A sum of squares for the transverse-field Ising model on a graph of six sites and six bonds

Each site has a spin ½ with Pauli matrices X, Y, Z, and a string is a product of these. Enclose the lowest eigenvalue E₀ of
  (a) H = −2Z₁Z₂ − 2Z₂Z₃ − 2Z₂Z₄ − 2Z₂Z₅ − 2Z₂Z₆ + 2Z₅Z₆ − 2X₁ − 5X₂ − 2X₃ − 2X₄ − 2X₅ − 2X₆
  (b) H = −Z₁Z₂ − Z₂Z₃ − Z₂Z₄ − Z₂Z₅ − Z₂Z₆ − Z₅Z₆ − X₁ − X₂ − X₃ − X₄ − X₅ − X₆

Bounds are rounded outwards (lower ones down, upper ones up). Unless stated otherwise, percentages come from the rounded numbers as printed.

(a) Giving each term its own lowest eigenvalue, E₀ ≥ −27. The aim is to write the energy as a constant plus squares A†A, whose means cannot be negative. H is unchanged by the site permutations (1 3 4), (1 3) and (5 6). Average the ground state over the group that these generate, and write ≃ between operators that then have equal means. Then H ≃ −6Z₁Z₂ − 4Z₂Z₅ + 2Z₅Z₆ − 6X₁ − 5X₂ − 4X₅. In A†A, two strings with real coefficients leave a cross term only if they commute, and a relative factor i reverses that. Take
  A₁ = 7 − 8X₂ − 3iY₁Z₂ − 3iY₂Z₃ − 3iZ₂Y₄ − 2iZ₂Y₅ − iY₂Z₆
    A₁†A₁ = 145 − 112X₂ + 48Y₁Y₂ − 48Z₂Z₃ + 48Y₂Y₄ + 32Y₂Y₅ − 16Z₂Z₆ + 18Y₁Y₄ + 12Y₁Y₅ + 6Z₃Z₆ + 12Y₄Y₅ ≃ 145 − 112X₂ + 96Y₁Y₂ − 48Z₁Z₂ + 32Y₂Y₅ − 16Z₂Z₅ + 18Y₁Y₃ + 24Y₁Y₅ + 6Z₁Z₅
  A₂ = 8 − 4Z₂Z₆ + 3Z₅Z₆ − 6X₆ + 2iY₂Z₆
    A₂†A₂ = 129 − 64Z₂Z₆ + 48Z₅Z₆ − 96X₆ − 24Z₂Z₅ − 16X₂ − 24Y₂Y₆ ≃ 129 − 88Z₂Z₅ + 48Z₅Z₆ − 96X₅ − 16X₂ − 24Y₂Y₅
  A₃ = 10Z₁ − 6Z₂ − 7iY₁ + 4iY₂ + iY₃ + iY₆
    A₃†A₃ = 203 − 120Z₁Z₂ − 140X₁ − 48X₂ − 56Y₁Y₂ − 14Y₁Y₃ − 14Y₁Y₆ + 8Y₂Y₃ + 8Y₂Y₆ + 2Y₃Y₆ ≃ 203 − 120Z₁Z₂ − 140X₁ − 48X₂ − 48Y₁Y₂ − 14Y₁Y₃ − 12Y₁Y₅ + 8Y₂Y₅
Let W = A₁†A₁ + 2A₂†A₂ + 2A₃†A₃, and compare it with the energy term by term:
operator | coefficient in W | in 48H
Z₁Z₂ | −48 + 2·(−120) = −288 | −288
Z₂Z₅ | −16 + 2·(−88) = −192 | −192
Z₅Z₆ | 2·48 = 96 | 96
X₁ | 2·(−140) = −280 | −288
X₂ | −112 + 2·(−16) + 2·(−48) = −240 | −240
X₅ | 2·(−96) = −192 | −192
Y₁Y₂ | 96 + 2·(−48) = 0 | 0
Y₂Y₅ | 32 + 2·(−24) + 2·8 = 0 | 0
Y₁Y₃ | 18 + 2·(−14) = −10 | 0
Y₁Y₅ | 24 + 2·(−12) = 0 | 0
Z₁Z₅ | 6 | 0
1 | 145 + 2·129 + 2·203 = 809 | 0
So 48H ≃ W − 809 − 8X₁ + 10Y₁Y₃ − 6Z₁Z₅. As ⟨W⟩ ≥ 0 and no string's mean exceeds 1 in size, E₀ ≥ (−809 − 8 − 10 − 6)/48 = −833/48 ≥ −17.3542.

For an upper bound, start from the state with X₁ = X₂ = X₃ = X₄ = X₅ = X₆ = 1. With c = cos θ and s = sin θ, U = exp(iθG/2) has U†PU = cP + i·sPG if P anticommutes with G. Apply U in turn for
  G = Y₅Z₆, c₁ = 15/17, s₁ = −8/17
  G = Y₂Z₃, c₂ = 24/25, s₂ = 7/25
  G = Z₂Y₄, c₃ = 24/25, s₃ = 7/25
  G = Y₁Z₂, c₄ = 24/25, s₄ = 7/25
Only products of the fixed strings have nonzero means in the starting state, so ⟨Z₁Z₂⟩ = s₄ = 7/25, ⟨Z₂Z₃⟩ = s₂ = 7/25, ⟨Z₂Z₄⟩ = s₃ = 7/25, ⟨Z₂Z₅⟩ = ⟨Z₂Z₆⟩ = 0, ⟨Z₅Z₆⟩ = s₁ = −8/17, ⟨X₁⟩ = c₄ = 24/25, ⟨X₂⟩ = c₂c₃c₄ = 13824/15625, ⟨X₃⟩ = c₂ = 24/25, ⟨X₄⟩ = c₃ = 24/25, ⟨X₅⟩ = ⟨X₆⟩ = c₁ = 15/17. This gives ⟨H⟩ = −2·(7/25) − 2·(7/25) − 2·(7/25) + 2·(−8/17) − 2·(24/25) − 5·(13824/15625) − 2·(24/25) − 2·(24/25) − 2·(15/17) − 2·(15/17) ≤ −16.3342.

Hence −17.3542 ≤ E₀ ≤ −16.3342, a gap of 6.2% of the trial energy's depth below the spectrum's mean (at 0). Numerically (uncertified) E₀ ≈ −16.7522, so the lower bound has 59% of the slack. Of the unrounded lower bound's slack in the ground state, in shares rounded to add up, the squares in turn hold 11%, 13%, 24%, and the leftover terms 52%.

(b) Term by term, E₀ ≥ −12. Average as before. Then H ≃ −3Z₁Z₂ − 2Z₂Z₅ − Z₅Z₆ − 3X₁ − X₂ − 2X₅. Take
  A₁ = 2X₁ − 3X₂ − 2iY₂Z₅ − iY₂Z₆
    A₁†A₁ = 18 − 12X₁X₂ − 12Z₂Z₅ − 6Z₂Z₆ + 4Z₅Z₆ ≃ 18 − 12X₁X₂ − 18Z₂Z₅ + 4Z₅Z₆
  A₂ = 5 − 3Z₂Z₄ − X₂ − 3X₄
    A₂² = 44 − 30Z₂Z₄ − 10X₂ − 30X₄ + 6X₂X₄ ≃ 44 − 30Z₁Z₂ − 10X₂ − 30X₁ + 6X₁X₂
  A₃ = 4 − 8Z₂Z₅ + 3Z₂Z₆ + 5iZ₂Y₅
    A₃†A₃ = 114 − 64Z₂Z₅ + 24Z₂Z₆ − 48Z₅Z₆ − 80X₅ ≃ 114 − 40Z₂Z₅ − 48Z₅Z₆ − 80X₅
Let W = 2A₁†A₁ + 4A₂² + A₃†A₃:
operator | in W | in 40H
Z₁Z₂ | 4·(−30) = −120 | −120
Z₂Z₅ | 2·(−18) − 40 = −76 | −80
Z₅Z₆ | 2·4 − 48 = −40 | −40
X₁ | 4·(−30) = −120 | −120
X₂ | 4·(−10) = −40 | −40
X₅ | −80 | −80
X₁X₂ | 2·(−12) + 4·6 = 0 | 0
1 | 2·18 + 4·44 + 114 = 326 | 0
So 40H ≃ W − 326 − 4Z₂Z₅. Thus E₀ ≥ (−326 − 4)/40 = −33/4 = −8.25.

For an upper bound, take these blocks side by side (unnormalized, with Z = 1 on ↑):
  |↑↑⟩ + 3|↑↓⟩ + |↓↑⟩ + 7|↓↓⟩ on sites 1 and 2, with ⟨X₁⟩ = 11/15, ⟨X₂⟩ = 1/3, ⟨Z₂⟩ = −14/15, ⟨Z₁Z₂⟩ = 2/3
  |↑⟩ + 2|↓⟩ on site 3, with ⟨X₃⟩ = 4/5, ⟨Z₃⟩ = −3/5
  |↑⟩ + 2|↓⟩ on site 4, with ⟨X₄⟩ = 4/5, ⟨Z₄⟩ = −3/5
  |↑↑⟩ + 2|↑↓⟩ + 2|↓↑⟩ + 7|↓↓⟩ on sites 5 and 6, with ⟨X₅⟩ = ⟨X₆⟩ = 16/29, ⟨Z₅⟩ = ⟨Z₆⟩ = −24/29, ⟨Z₅Z₆⟩ = 21/29
A term's mean is the product of its parts' means in the blocks. This gives ⟨H⟩ = −2/3 − (−14/15)·(−3/5) − (−14/15)·(−3/5) − (−14/15)·(−24/29) − (−14/15)·(−24/29) − 21/29 − 11/15 − 1/3 − 4/5 − 4/5 − 16/29 − 16/29 ≤ −7.8257.

Hence −8.25 ≤ E₀ ≤ −7.8257, a gap of 5.4% of the trial energy's depth below the spectrum's mean (at 0). Numerically E₀ ≈ −7.9876, so the lower bound has 62% of the slack. The squares hold 43%, 27%, 21%, and the leftover terms 9%.